Local energies of the spin-(½, 1) Ising chain with single-ion anisotropy, a field along x and a field along z

Each cell n ∈ ℤ has spins aₙ and bₙ of lengths ½ and 1 (ħ = 1), and

H = Σₙ [−aᶻₙbᶻₙ − bᶻₙaᶻₙ₊₁ + 0.25 (bᶻₙ)² − aˣₙ − bˣₙ − 0.75 (aᶻₙ + bᶻₙ)].

Bound the ground-state energy per cell, e, by Barta's inequality with Jastrow functions.

Bounds are rounded outwards (lower ones down, upper ones and ⟨H⟩ up). Gaps come from the printed bounds.

No off-diagonal element in the z basis is positive. The ground state is then nonnegative, so for any ψ > 0, e is an average of the local energy Hψ/ψ per cell over configurations, and at least its minimum. For spins of length s and z component m, put ψ = φ Π √binomial(2s, s + m). A step from m to m ± 1 then contributes s ∓ m in place of a square root. A pattern lists the sites in the order a₁, b₁, a₂, … and repeats. In patterns, +, 0 and − are m = 1, 0 and −1.

For φ = 1 the local energy is −3.375 on ↑+, −1.875 on ↑0, 0.125 on ↑−, −0.625 on ↓+, −2.625 on ↑+↑0 and −2 on ↑+↓+, and a search of all patterns finds nothing lower than −3.375.

For φ = Πₙ u^(aᶻₙ) v^(bᶻₙ) w^((bᶻₙ)²), lowering aᶻₙ multiplies φ by u⁻¹; lowering bᶻₙ, by v⁻¹ w^(−2bᶻₙ + 1) (with the values before the move).

pattern | local energy | at u = 2, v = 2, w = 3/2
↑+ | −1.875 − 0.5u⁻¹ − v⁻¹w⁻¹ | −2.4583
↑0 | −0.375 − 0.5(u⁻¹ + v⁻¹w + vw) | −2.5000
↑− | 1.625 − 0.5u⁻¹ − vw⁻¹ | 0.0417
↓+ | 0.875 − v⁻¹w⁻¹ − 0.5u | −0.4583
↓0 | 0.375 − 0.5(v⁻¹w + vw + u) | −2.5000
↓− | 0.375 − vw⁻¹ − 0.5u | −1.9583
↑0↓0 | −0.25(u⁻¹ + u) − 0.5(v⁻¹w + vw) | −2.5000

Each piece of the local energy depends on at most two consecutive spins, so a configuration is a path through overlapping words, and the lowest is a cycle. The table shows a few, including the lowest from a search of them all, the pattern ↑0, so e ≥ −2.5.

For φ = Πₙ u^(aᶻₙ) v^(bᶻₙ) w^(2 (aᶻₙbᶻₙ + bᶻₙaᶻₙ₊₁)), lowering aᶻₙ multiplies φ by u⁻¹ w^(−2bᶻₙ₋₁ − 2bᶻₙ); lowering bᶻₙ, by v⁻¹ w^(−2aᶻₙ − 2aᶻₙ₊₁).

pattern | local energy | at u = 3, v = 7/3, w = 8/7
↑+ | −1.875 − 0.5u⁻¹w⁻⁴ − v⁻¹w⁻² | −2.30082
↑0 | −0.375 − 0.5(u⁻¹ + v⁻¹w⁻² + vw²) | −2.2295
↑− | 1.625 − 0.5u⁻¹w⁴ − vw² | −1.7069
↓+ | 0.875 − v⁻¹w² − 0.5uw⁴ | −2.2437
↓0 | 0.375 − 0.5(v⁻¹w² + vw⁻² + u) | −2.2981
↓− | 0.375 − vw⁻² − 0.5uw⁻⁴ | −2.2907

With words of three spins, the search finds no cycle below the pattern ↑+, so e ≥ −2.3009.

A matrix-product state of bond dimension 4 gives e ≤ −2.277581. Each row below optimizes one factor for every product of z components of its type. Distances count places in the order above. The factors printed above were simplified, so a row of the same type can do better. A gap is the distance to −2.277581 as a fraction of that bound's depth below the infinite-temperature energy of 1/6.

products | factors | e ≥ | gap | some lowest patterns | ⟨H⟩ in ψ | time
one site | 3 | −2.448 | 7.0% | ↑+, ↓0, ↓− | −2.090 | 0.02 s
pairs, distance ≤ 1 | 5 | −2.2862 | 0.35% | ↑+, ↑0, ↓+ | −2.27677 | 0.04 s
pairs, distance ≤ 2 | 7 | −2.2820 | 0.18% | ↑+, ↑0, ↓− | −2.27697 | 0.03 s
pairs, distance ≤ 3 | 9 | −2.2817 | 0.17% | ↑+, ↑0, ↓− | −2.27701 | 0.03 s
pairs, distance ≤ 4 | 11 | −2.2815 | 0.16% | ↑+, ↑0, ↓− | −2.27704 | 0.2 s
pairs, distance ≤ 5 | 13 | −2.2815 | 0.16% | ↑+, ↑0, ↓− | not computed | 0.8 s
degree ≤ 4, distance ≤ 1 | 7 | −2.2833 | 0.23% | ↑+, ↑0, ↑− | −2.27727 | 0.02 s
degree ≤ 4, distance ≤ 2 | 17 | −2.27774 | 0.0065% | ↑+, ↑0, ↓0 | −2.27758 | 0.1 s

So local energies and that state give −2.27774 ≤ e ≤ −2.277581. The lower bound comes from the optimized factors of the row “degree ≤ 4, distance ≤ 2”, by a separate certificate that is not printed. For comparison, locally translation-invariant density matrices on five spins give e ≥ −2.277583 (0.2 s). Altogether, with those density matrices, −2.277583 ≤ e ≤ −2.277581.